Delsarte–Yudin bounds for 47 particles on the sphere S² with the Riesz repulsion 1/√r

N = 47 classical particles lie on the unit sphere in ℝ³, and r is the chord between two. The energy E sums 1/√r over all 1081 pairs, and E₀ is its minimum.

Bounds are rounded outwards (lower ones down, upper ones up). Gaps come from the printed bounds, and shares of the gap are rounded so that they add up.

With t = x·y = 1 − r²/2, a pair has f(t) = 1/(2 − 2t)^(1/4). The zonal polynomials of S² are P₁ = t, P₂ = (3t² − 1)/2, P₃ = (5t³ − 3t)/2, P₄ = (35t⁴ − 30t² + 3)/8, P₅ = (63t⁵ − 70t³ + 15t)/8, P₆ = (231t⁶ − 315t⁴ + 105t² − 5)/16, … By the addition theorem, each structure factor S_k = 1 + (2/47) Σ_pairs P_k(t) is a sum of squares. For h = Σ c_k P_k,
E = 1104.5 c₀ − 23.5 h(1) + Σ_pairs (f − h) + 23.5 Σ_(k≥1) c_k S_k,
so E₀ ≥ 1104.5 c₀ − 23.5 h(1) if h ≤ f and c₁, c₂, … ≥ 0.

Where should h touch f? The uniform moments are ⟨t^j⟩ = 0, 1/3, 0, 1/5, 0, 1/7, 0, 1/9, 0, … If S₁ to S_m vanished, a particle's 46 partners would have Σ t^j = 47⟨t^j⟩ − 1 = −1, 44/3, −1, 42/5, −1, 40/7, −1, 38/9, −1, … up to j = m. Rule m, the Gauss or Radau quadrature for these sums, puts w partners at each root t of a polynomial. As f's derivatives are nonnegative, its Hermite interpolant there is an h ≤ f. Each has c_k ≥ 0, and proves E₀ ≥ 23.5 Σ w f. The last column is the rule's own 1 + Σ w P_(m+1)(t), which no real configuration can make negative. The table skips some m, and its entries are calculated from the unrounded t and w.
m | polynomial | t (w) | f(t) | lower bound | S_(m+1)
1 | 46t + 1 | −0.022 (46) | 0.8364 | 904.1 | −22
2 | (t + 1)(135t − 41) | −1 (11.48), 0.304 (34.52) | 0.7071, 0.9205 | 937.5 | −24
3 | 129t² + 6t − 41 | −0.587 (22.94), 0.541 (23.06) | 0.7491, 1.022 | 957.4 | −16
4 | (t + 1)(205t² − 70t − 41) | −1 (5.09), −0.308 (23.48), 0.649 (17.43) | 0.7071, 0.7863, 1.093 | 966.0 | −17
5 | 190t³ + 15t² − 108t − 3 | −0.781 (12.69), −0.028 (20.33), 0.730 (12.98) | 0.7279, 0.8352, 1.166 | 971.82 | −13
7 | 1085t⁴ + 140t³ − 870t² − 60t + 81 | −0.866 (7.88), −0.364 (14.79), 0.294 (14.87), 0.807 (8.47) | 0.7195, 0.7782, 0.9172, 1.269 | 976.60 | −9.7
9 | 1386t⁵ + 315t⁴ − 1400t³ − 210t² + 270t + 15 | −0.912 (5.25), −0.564 (10.63), −0.054 (12.72), 0.463 (10.98), 0.840 (6.42) | 0.7152, 0.7519, 0.8299, 0.9823, 1.329 | 978.085 | −6.2
10 | (t + 1)(3927t⁵ − 525t⁴ − 3570t³ + 350t² + 595t − 25) | −1 (1.2), −0.819 (6.9), −0.439 (10.56), 0.041 (11.56), 0.505 (9.8), 0.846 (5.99) | 0.7071, 0.7241, 0.7677, 0.8498, 1.002, 1.342 | 978.290 | −3.8
11 | 2541t⁶ + 1386t⁵ − 2835t⁴ − 1260t³ + 735t² + 210t − 25 | −0.944 (3.32), −0.717 (7.21), −0.348 (9.85), 0.094 (10.6), 0.523 (9.19), 0.848 (5.83) | 0.7121, 0.7346, 0.7803, 0.8619, 1.012, 1.347 | 978.348 | 2.1
At m = 12, the rule has a root outside (−1, 1). Rule 11 has S₁₃ = 12, S₁₄ = −1.0, S₁₅ = −4.0, S₁₆ = 1.6, S₁₇ = −0.64.

For an explicit h of degree 5, round the nodes to −0.8, −0.8, 0, 0, 0.7, 0.7 (doubled where h is tangent). Calculated unrounded and shown to 5 decimals, f's divided differences are
order 0: 0.72598, 0.72598, 0.8409, 0.8409, 1.13622, 1.13622
order 1: 0.10083, 0.14365, 0.21022, 0.42189, 0.94685
order 2: 0.05352, 0.08322, 0.30238, 0.74994
order 3: 0.03713, 0.1461, 0.63937
order 4: 0.07265, 0.32885
order 5: 0.1708
h = 0.72598 + 0.10083(t + 0.8) + 0.05352(t + 0.8)² + 0.03713(t + 0.8)²t + 0.07265(t + 0.8)²t² + 0.1708(t + 0.8)²t²(t − 0.7)
= 0.8409 + 0.21022t + 0.0829t² + 0.07139t³ + 0.22637t⁴ + 0.1708t⁵
= 0.9138 + 0.32626 P₁ + 0.18462 P₂ + 0.10446 P₃ + 0.05174 P₄ + 0.02169 P₅.
Here f − h = (t + 0.8)²t²(t − 0.7)² f⁽⁶⁾(ξ)/720 ≥ 0, h(1) = 1.6026 and E₀ ≥ 971.6.

Rule 11 violates S₁₄ ≥ 0. Linear programs go further, with h ≤ f proved in interval arithmetic.
degree | k > 11 held at S_k ≈ 0 | nearest shells t (w) with w ≥ 0.01, uncertified | lower bound | next S_k ≤ −0.002 (k ≤ 32) | seconds
14 | 14 | 0.096 (10.56), 0.523 (9.17), 0.848 (5.83) | 978.348 | S₁₅ = −5.0 | 0.1
15 | 14, 15 | 0.118 (9.65), 0.527 (8.99), 0.848 (5.81) | 978.355 | S₁₆ = −3.3 | 0.1
16 | 14, 15, 16 | 0.152 (7.9), 0.53 (8.79), 0.849 (5.79) | 978.360 | S₁₇ = −5.2 | 0.1
17 | 14, 15, 16, 17 | 0.258 (4.09), 0.539 (8.25), 0.849 (5.75) | 978.368 | S₁₈ = −4.0 | 0.1
32 | 14, 15, 16, 17, 18, 19, 20, 21, 24, 28, 29, 30, 31, 32 | 0.445 (4.97), 0.576 (4.94), 0.85 (5.67) | 978.381 | – | 0.2

The best of 1000 numerical descents has, numerically, the point group Cs and 27 kinds of site, with t from −0.999 to 0.877. Its verified energy gives 978.381 ≤ E₀ ≤ 978.490. Random positions average 1019.18, so the correlation energy (the amount that the upper bound saves) is 40.69. Relative to the correlation energy, the gap is 183% at degree 1, 101% at 2, 52% at 3, 31% at 4, 16% at 5, 4.6% at 7, 1.0% at 9, 0.49% at 10, 0.35% at 11, 0.35% at 14, 0.33% at 15, 0.32% at 16, 0.30% at 17 and 0.27% at 32.

Of the remaining gap of 0.109, Σ (f − h) supplies 40.9% (all shares are uncertified, and from unrounded values). Here the trial's pairs are assigned to the relaxed optimum's nearest shell in t, for the first 7 of 14:
r | partners, relaxed | partners, trial | share of gap
0.548 | 5.67 | 5.79 | 38.6%
0.920 | 4.94 | 4.77 | 2.0%
1.053 | 4.97 | 3.83 | under 0.1%
1.143 | 0.021 | 1.83 | under 0.1%
1.335 | 7.82 | 7.45 | 0.2%
1.478 | 3.87 | 3.62 | under 0.1%
1.624 | 2.08 | 2.77 | under 0.1%
The S_k supply 59.1%, with 19.7% from those that the next table leaves out. Forbidding P_k at degree 32 adds the last column to the relative gap. A 0 means zero within the solvers' tolerance.
k | c_k | relaxed S_k | trial S_k | share of gap | loss
1 | 0.362 | 0 | 1.1×10⁻⁸ | under 0.1% | 437%
2 | 0.238 | 0 | 3.7×10⁻⁵ | 0.2% | 159%
8 | 0.0178 | 0 | 0.024 | 9.2% | 3.5%
9 | 0.00882 | 0 | 0.029 | 5.6% | 1.7%
10 | 0.00353 | 0 | 0.047 | 3.6% | 0.60%
11 | 0.000910 | 0 | 0.60 | 11.8% | 0.11%
12 | 0 | 4.7 | 4.8 | 0% | 0
13 | 0 | 6.1 | 4.2 | 0% | 0
14 | 0.000312 | 0 | 0.35 | 2.4% | 0.021%
16 | 0.000661 | 0 | 0.46 | 6.6% | 0.036%

No slack term can exceed the gap, so a ground state has every r ≥ 0.29 (by interval bounds on the last f − h; the trial's least is 0.497) and S₁ ≤ 0.109/(23.5c₁) ≤ 0.013, or |Σx| ≤ 0.79.